Li₃H⁹⁺ as a kite: a lower bound from the local energy, built term by term

An electron moves around these fixed nuclei, with positions (x, y, z) in bohr:
  1: charge 1 at (1.66, 0, 0)
  2: charge 3 at (−0.5, 0, 0)
  3: charge 3 at (0.22, 0.72, 0)
  4: charge 3 at (0.22, −0.72, 0)
E is the ground-state energy. In atomic units, without the constant repulsion between the nuclei, H = −∇²/2 + V, where V is the sum over the nuclei of −(charge)/(distance from the nucleus). Write Δ for ∇².
A variational calculation with many Gaussians gives E ≈ −11.629 (computed). The task is to prove a lower bound without a basis set.

Terms that are alike share a coefficient, and are written as sums:
  Σ is over all the nuclei
  Σ_A is over nucleus 1
  Σ_B is over nucleus 2
  Σ_C is over nuclei 3 and 4
  Σ_K is over the pairs (2, 3) and (2, 4), 1.0 apart
  Σ_L is over the pair (3, 4), 1.4 apart
  Σ_M is over the pairs (1, 3) and (1, 4), 1.6 apart
  Σ_N is over the pair (1, 2), 2.2 apart
  Σ_T is over the triple (2, 3, 4)
  Σ_U is over the triple (1, 3, 4)
Inside a sum, a, b and d are the electron's distances from the first, second and third nucleus. So |∇a| = 1 and Δa = 2/a, and c = ∇a·∇b is the cosine of the angle between the directions to the two nuclei. Also r² = x² + y² + z².

The local energy of φ = exp(−S) is
  W = Hφ/φ = V + ΔS/2 − |∇S|²/2.
For any state ψ, integration by parts gives ⟨ψ|H − W|ψ⟩ = ∫|∇ψ − ψ∇φ/φ|²/2 ≥ 0, so E ≥ inf W (Barta's inequality). Here S must be finite inside the region. It may have cusps, but no kink across a surface, which would add a delta function to W. W is concave in the coefficients of S, so optimizing them is a convex problem with one constraint for each configuration, and only a few constraints are active. Adding a multiple of f to S changes W at the rate Δf/2 − ∇S·∇f. It can raise the best bound by at most its coefficient times the sum of these rates, weighted by the active constraints' Lagrange multipliers. Limits are for ε → 0⁺. Where W diverges, the constraint is that its leading coefficient is not negative, and the rates are those of that coefficient. The rates use the printed coefficients. Multipliers and optimized values are only computed. The multipliers add up to 1, apart from those where W diverges, and negligible ones are left out. “Proved” means that W ≥ the bound was verified for all configurations by interval arithmetic on boxes, with 1/r as a coordinate far away, and with each pole bounded through its coefficient. Proved bounds are rounded down, and the gaps and their percentages come from the bounds and E as printed.

Start with S = α Σ_A(a) + β Σ_B(a) + γ Σ_C(a), a product of orbitals on all the nuclei. W's poles at the nuclei must not be negative, so α ≥ 1, β ≥ 3 and γ ≥ 3. But far away all the ∇a are parallel, so |∇S|² tends to at least 100, and the best bound is only −50. S needs each cusp only near its own nucleus.

Each new term comes from a scan of simple ones, with additive constants sized from the variational calculation. Every candidate in turn is added, with all the coefficients roughly optimized, and one is picked by how close its bound comes to the computed E, with a penalty for a long formula. The other candidates shown are sampled afterwards, favouring those that gain, but leaving out any that beat it or nearly tie. Pairs of the candidates shown are tried too, though some may be skipped. A pair is kept only if it looks clearly better than those tried that include the term picked and have no tiny coefficient. The search also tries dropping a term that it added earlier, or changing any additive constant in it. These tries are reported only when they are adopted.

Round 1. About 300 candidates are tried for a term δf, including these:
  f = Σ_N((a − b)⁴), Δf = Σ_N(8(a − b)³/a − 8(a − b)³/b + 24(1 − c)(a − b)²).
  f = Σ_M(1/(0.5 + ab)), Δf = Σ_M(−2a/(b(0.5 + ab)²) − 2b/(a(0.5 + ab)²) − 2c/(0.5 + ab)² + 2a²/(0.5 + ab)³ + 2b²/(0.5 + ab)³ + 4abc/(0.5 + ab)³).
  f = Σ_N((a − b)²/(a + b)²), Δf = Σ_N(4(a − b)/(a(a + b)²) − 4(a − b)/(b(a + b)²) + 4(1 − c)/(a + b)² − 4(a − b)²/(a(a + b)³) − 4(a − b)²/(b(a + b)³) + 12(1 + c)(a − b)²/(a + b)⁴).
  f = ln(Σ_A(exp(−2.5a)) + 2 Σ_B(exp(−2.5a)) + Σ_C(exp(−2.5a))).
  f = ln(Σ(a)), for which, with m for the sum, ∇m = Σ((1)∇a), Δm = Σ(2/a) and Δf = Δm/m − |∇m|²/m².
With all the coefficients optimized again:
  f | best δ | bound
  Σ_N((a − b)⁴) | −0.11 | −18.6
  Σ_M(1/(0.5 + ab)) | −1.7 | −23.8
  Σ_N((a − b)²/(a + b)²) | −4.4 | −18.7
  ln(Σ_A(exp(−2.5a)) + 2 Σ_B(exp(−2.5a)) + Σ_C(exp(−2.5a))) | −1.3 | −12.1
  ln(Σ(a)) | 3.3 | −39.9
Keep ln(Σ_A(exp(−2.5a)) + 2 Σ_B(exp(−2.5a)) + Σ_C(exp(−2.5a))), so that S = α Σ_A(a) + β Σ_B(a) + γ Σ_C(a) + δ ln(Σ_A(exp(−2.5a)) + 2 Σ_B(exp(−2.5a)) + Σ_C(exp(−2.5a))).
With δ = −1.3, γ = 0.44, β = 0.02 and α = −0.1, E ≥ −12.11 is proved, which leaves a gap of 0.48 to the computed E.
At the optimum, the active constraints are:
  (1) (0.15, 0, 0.29), 0.71 from nucleus 2: multiplier 0.62
  (2) (0.05, 0.9, 0), 0.25 from nucleus 3: multiplier 0.28
  (3) (−0.61, 0, 0), 0.11 from nucleus 2: multiplier 0.1

Round 2. About 290 candidates are tried for a term ηf, including these:
  f = ln(Σ_A(exp(−4a)) + 2 Σ_B(exp(−4a)) + Σ_C(exp(−4a))).
  f = ln(Σ(1/(0.2 + a)²)), for which, with m for the sum, ∇m = Σ((−2/(0.2 + a)³)∇a), Δm = Σ(6/(0.2 + a)⁴ − 4/(a(0.2 + a)³)) and Δf = Δm/m − |∇m|²/m².
  f = x²y²/(0.5 + r²)³, Δf = 2x²/(0.5 + r²)³ + 2y²/(0.5 + r²)³ − 66x²y²/(0.5 + r²)⁴ + 48r²x²y²/(0.5 + r²)⁵.
  f = Σ_K(ln(0.2 + (a − b)²)), Δf = Σ_K(4(a − b)/(a(0.2 + (a − b)²)) − 4(a − b)/(b(0.2 + (a − b)²)) + 4(1 − c)/(0.2 + (a − b)²) + 8(a − b)²(c − 1)/(0.2 + (a − b)²)²).
  f = Σ_K(b/(1 + a)), Δf = Σ_K(2/(b(1 + a)) − 2b/(a(1 + a)²) − 2c/(1 + a)² + 2b/(1 + a)³).
  f = Σ_B(√(0.2 + a²)), Δf = Σ_B(3/√(0.2 + a²) − a²/((0.2 + a²)√(0.2 + a²))).
With all the coefficients optimized again:
  f | rates at (1), (2), (3) | weighted sum | best η | bound
  ln(Σ_A(exp(−4a)) + 2 Σ_B(exp(−4a)) + Σ_C(exp(−4a))) | 4.64, −1.05, −20.6 | 0.52 | 0.12 | −12.04
  ln(Σ(1/(0.2 + a)²)) | 1.9, 3.6, −19 | 0.29 | no gain (meaning under about 1% of what is left to gain)
  x²y²/(0.5 + r²)³ | 0.10, 0.41, 0.56 | 0.23 | 0.25 | −12.05
  Σ_K(ln(0.2 + (a − b)²)) | 19, −7.9, −25 | 7.1 | 0.011 | −12.05
  Σ_K(b/(1 + a)) | 1.5, −0.67, −13 | −0.56 | −0.36 | −11.97
  Σ_B(√(0.2 + a²)) | −0.23, −0.77, 2.3 | −0.13 | no gain
Keep Σ_K(b/(1 + a)), so that S = α Σ_A(a) + β Σ_B(a) + γ Σ_C(a) + δ ln(Σ_A(exp(−2.5a)) + 2 Σ_B(exp(−2.5a)) + Σ_C(exp(−2.5a))) + η Σ_K(b/(1 + a)).
With η = −0.4, δ = −1.2, γ = 0.91, β = −0.37 and α = −0.3, E ≥ −11.99 is proved, which leaves a gap of 0.36.
At the optimum, the active constraints are:
  (1) (0.03, 0, 0), 0.53 from nucleus 2: multiplier 0.54
  (2) (−0.72, 0, 0), 0.22 from nucleus 2: multiplier 0.28
  (3) (0.32, 0.97, 0), 0.27 from nucleus 3: multiplier 0.16
  (4) (−0.05, 0.87, 0), 0.31 from nucleus 3: multiplier 0.02

Round 3. About 290 candidates are tried for a term ζf, including these:
  f = Σ_K(ab/(0.5 + a + b)), Δf = Σ_K(2a/(b(0.5 + a + b)) + 2b/(a(0.5 + a + b)) + 2c/(0.5 + a + b) − 2a(2 + c)/(0.5 + a + b)² − 2b(2 + c)/(0.5 + a + b)² + 4ab(1 + c)/(0.5 + a + b)³).
  f = Σ_M((a − b)⁴), Δf = Σ_M(8(a − b)³/a − 8(a − b)³/b + 24(1 − c)(a − b)²).
  f = ln(Σ_A(exp(−4a)) + 0.03 Σ_B(exp(−4a)) + Σ_C(exp(−4a))).
  f = Σ_K((a − b)²/(a + b)²), Δf = Σ_K(4(a − b)/(a(a + b)²) − 4(a − b)/(b(a + b)²) + 4(1 − c)/(a + b)² − 4(a − b)²/(a(a + b)³) − 4(a − b)²/(b(a + b)³) + 12(1 + c)(a − b)²/(a + b)⁴).
  f = Σ_N(ln(0.5 + ab)), Δf = Σ_N(2a/(b(0.5 + ab)) + 2b/(a(0.5 + ab)) + 2c/(0.5 + ab) − a²/(0.5 + ab)² − b²/(0.5 + ab)² − 2abc/(0.5 + ab)²).
  f = Σ_T(abd/(a + b + d)³).
With all the coefficients optimized again:
  f | rates at (1), (2), (3), (4) | weighted sum | best ζ | bound
  Σ_K(ab/(0.5 + a + b)) | 0.21, 0.30, −2.0, −0.72 | −0.14 | −0.96 | −11.86
  Σ_M((a − b)⁴) | 16, −9.6, 17, −44 | 7.8 | 0.0016 | −11.96
  ln(Σ_A(exp(−4a)) + 0.03 Σ_B(exp(−4a)) + Σ_C(exp(−4a))) | 0.97, 5.8, 1.5, −0.60 | 2.4 | 0.011 | −11.96
  Σ_K((a − b)²/(a + b)²) | 3.7, 1.9, 1.9, 1.7 | 2.9 | 0.027 | −11.91
  Σ_N(ln(0.5 + ab)) | 0.33, −1.3, −2.5, −1.7 | −0.62 | −0.070 | −11.95
  Σ_T(abd/(a + b + d)³) | −0.13, −0.028, −0.050, −0.032 | −0.087 | −2.4 | −11.88
Keep Σ_K(ab/(0.5 + a + b)), so that S = α Σ_A(a) + β Σ_B(a) + γ Σ_C(a) + δ ln(Σ_A(exp(−2.5a)) + 2 Σ_B(exp(−2.5a)) + Σ_C(exp(−2.5a))) + η Σ_K(b/(1 + a)) + ζ Σ_K(ab/(0.5 + a + b)).
With ζ = −1, η = −0.84, δ = −1.32, γ = 1.343, β = −0.26 and α = −0.345, E ≥ −11.87 is proved, which leaves a gap of 0.24.
At the optimum, the active constraints are:
  (1) (0.11, 0, 0.21), 0.65 from nucleus 2: multiplier 0.52
  (2) (−0.78, 0, 0), 0.28 from nucleus 2: multiplier 0.35
  (3) (−0.36, 0, 0), 0.14 from nucleus 2: multiplier 0.07
  (4) (0.52, 0.89, 0), 0.34 from nucleus 3: multiplier 0.06
  (5) (0.22 + ε, 0.72, 0), on nucleus 3: εW → γ − 2.08δ + 0.495η + 0.671ζ − 3 (to three digits), multiplier 0.23

Round 4. About 280 candidates are tried for a term κf, including these:
  f = Σ_U(abd/(a + b + d)³).
  f = Σ_T(abd/(a + b + d)³).
  f = √(0.2 + r²), Δf = 3/√(0.2 + r²) − r²/((0.2 + r²)√(0.2 + r²)).
  f = Σ_B(ln(0.1 + a)), Δf = Σ_B(2/(a(0.1 + a)) − 1/(0.1 + a)²).
  f = Σ_M(a/(a + b)), Δf = Σ_M(2/(a(a + b)) − 2(2 + c)/(a + b)² − 2a/(b(a + b)²) + 4a(1 + c)/(a + b)³).
  f = ln(30 Σ_A(exp(−1.5a)) + Σ_B(exp(−1.5a)) + Σ_C(exp(−1.5a))).
  f = Σ_L((a − b)⁴), Δf = Σ_L(8(a − b)³/a − 8(a − b)³/b + 24(1 − c)(a − b)²).
With all the coefficients optimized again:
  f | rates at (1), (2), (3), (4), (5) | weighted sum | best κ | bound
  Σ_U(abd/(a + b + d)³) | −0.042, −0.017, −0.0011, −0.075, 0.082 | −0.014 | −2.0 | −11.843
  Σ_T(abd/(a + b + d)³) | −0.10, −0.063, 0.28, −0.060, 0.099 | −0.035 | −0.25 | −11.858
  √(0.2 + r²) | 2.0, −2.1, 3.6, −2.3, 0 | 0.42 | 0.030 | −11.857
  Σ_B(ln(0.1 + a)) | −0.99, −4.3, 12, −2.4, 0 | −1.3 | no gain
  Σ_M(a/(a + b)) | −0.0348, 0.300, −0.425, 1.33, −0.621 | −0.0059 | no gain
  ln(30 Σ_A(exp(−1.5a)) + Σ_B(exp(−1.5a)) + Σ_C(exp(−1.5a))) | −1.64, 3.19, −3.93, −1.16, −0.374 | −0.17 | −0.020 | −11.859
  Σ_L((a − b)⁴) | 0, 0, 0, −4.4, −12 | −3.0 | −0.013 | −11.832
Keep Σ_L((a − b)⁴), so that S = α Σ_A(a) + β Σ_B(a) + γ Σ_C(a) + δ ln(Σ_A(exp(−2.5a)) + 2 Σ_B(exp(−2.5a)) + Σ_C(exp(−2.5a))) + η Σ_K(b/(1 + a)) + ζ Σ_K(ab/(0.5 + a + b)) + κ Σ_L((a − b)⁴).
With κ = −0.012, ζ = −1.1, η = −0.85, δ = −1.3, γ = 1.312, β = −0.12 and α = −0.283, E ≥ −11.85 is proved, which leaves a gap of 0.22.
At the optimum, the active constraints are:
  (1) (0.14, 0, 0.11), 0.65 from nucleus 2: multiplier 0.35
  (2) (−0.8, 0, 0), 0.30 from nucleus 2: multiplier 0.3
  (3) (−0.07, 0.58, 0.24), 0.40 from nucleus 3: multiplier 0.19
  (4) (0.53, 0.7, 0), 0.31 from nucleus 3: multiplier 0.11
  (5) (−0.37, 0, 0), 0.13 from nucleus 2: multiplier 0.05
  (6) (0.22 + ε, 0.72, 0), on nucleus 3: εW → γ − 2.08δ + 0.495η + 0.671ζ − 11.9κ − 3 (to three digits), multiplier 0.19

Round 5. About 280 candidates are tried for a term νf, including these:
  f = Σ_K(b/(0.5 + a)), Δf = Σ_K(2/(b(0.5 + a)) − 2b/(a(0.5 + a)²) − 2c/(0.5 + a)² + 2b/(0.5 + a)³).
  f = ln(Σ(1/(1 + a²))), for which, with m for the sum, ∇m = Σ((−2a/(1 + a²)²)∇a), Δm = Σ(8a²/(1 + a²)³ − 6/(1 + a²)²) and Δf = Δm/m − |∇m|²/m².
  f = Σ_L((a − b)²), Δf = Σ_L(12 − 4a/b − 4b/a − 4c).
  f = x²/(0.5 + r²), Δf = 2/(0.5 + r²) − 14x²/(0.5 + r²)² + 8r²x²/(0.5 + r²)³.
  f = Σ_T(ln(a² + b² + d²)).
  f = ln(Σ(exp(−4a))), for which, with m for the sum, ∇m = Σ((−4 exp(−4a))∇a), Δm = Σ((16 − 8/a) exp(−4a)) and Δf = Δm/m − |∇m|²/m².
  f = ln(Σ_A(exp(−4a)) + Σ_B(exp(−4a)) + 0.5 Σ_C(exp(−4a))).
With all the coefficients optimized again:
  f | rates at (1), (2), (3), (4), (5), (6) | weighted sum | best ν | bound
  Σ_K(b/(0.5 + a)) | 3.5, −1.5, 0.54, 0.75, −7.7, 0.66 | 0.70 | 0.022 | −11.825
  ln(Σ(1/(1 + a²))) | −0.779, 1.06, −0.364, −0.0601, −2.13, 0 | −0.14 | −0.49 | −11.797
  Σ_L((a − b)²) | 3.9, 1.3, −1.0, 0.32, 2.4, −2.9 | 1.2 | no gain
  x²/(0.5 + r²) | 0.71, −3.9, 0.96, −2.0, 1.4, 0 | −0.89 | −0.012 | −11.826
  Σ_T(ln(a² + b² + d²)) | 4.5, −3.9, 0.21, −2.3, 7.0, 0 | 0.54 | no gain
  ln(Σ(exp(−4a))) | 3.5, 2.6, −0.091, 1.0, −19, −3.9 | 0.41 | no gain
  ln(Σ_A(exp(−4a)) + Σ_B(exp(−4a)) + 0.5 Σ_C(exp(−4a))) | 3.2, 2.4, 1.6, 1.5, −21, −3.8 | 0.54 | 0.045 | −11.820
Keep ln(Σ(1/(1 + a²))), so that S = α Σ_A(a) + β Σ_B(a) + γ Σ_C(a) + δ ln(Σ_A(exp(−2.5a)) + 2 Σ_B(exp(−2.5a)) + Σ_C(exp(−2.5a))) + η Σ_K(b/(1 + a)) + ζ Σ_K(ab/(0.5 + a + b)) + κ Σ_L((a − b)⁴) + ν ln(Σ(1/(1 + a²))).
With ν = −0.5, κ = −0.015, ζ = −0.2, η = −0.58, δ = −1.102, γ = 0.953, β = −0.32 and α = −0.303, E ≥ −11.801 is proved, which leaves a gap of 0.17.

So far, S = −0.303 Σ_A(a) − 0.32 Σ_B(a) + 0.953 Σ_C(a) − 1.102 ln(Σ_A(exp(−2.5a)) + 2 Σ_B(exp(−2.5a)) + Σ_C(exp(−2.5a))) − 0.58 Σ_K(b/(1 + a)) − 0.2 Σ_K(ab/(0.5 + a + b)) − 0.015 Σ_L((a − b)⁴) − 0.5 ln(Σ(1/(1 + a²)))
gives E ≥ −11.801. The gap is 1.5% of the binding energy, −E.

The search went further. Those steps are left out, as each gained little or was not proved, but they did lead to a better bound. The best one proved is E ≥ −11.781, which leaves a gap of 0.15, and comes from
  S = −0.291 Σ_A(a) − 0.425 Σ_B(a) + 0.88 Σ_C(a) − 1.055 ln(Σ_A(exp(−2.5a)) + 2 Σ_B(exp(−2.5a)) + Σ_C(exp(−2.5a))) − 0.54 Σ_K(b/(1 + a)) − 0.018 Σ_L((a − b)⁴) − 0.67 ln(Σ(1/(1 + a²))) + 0.09x²y²/(0.2 + r²)².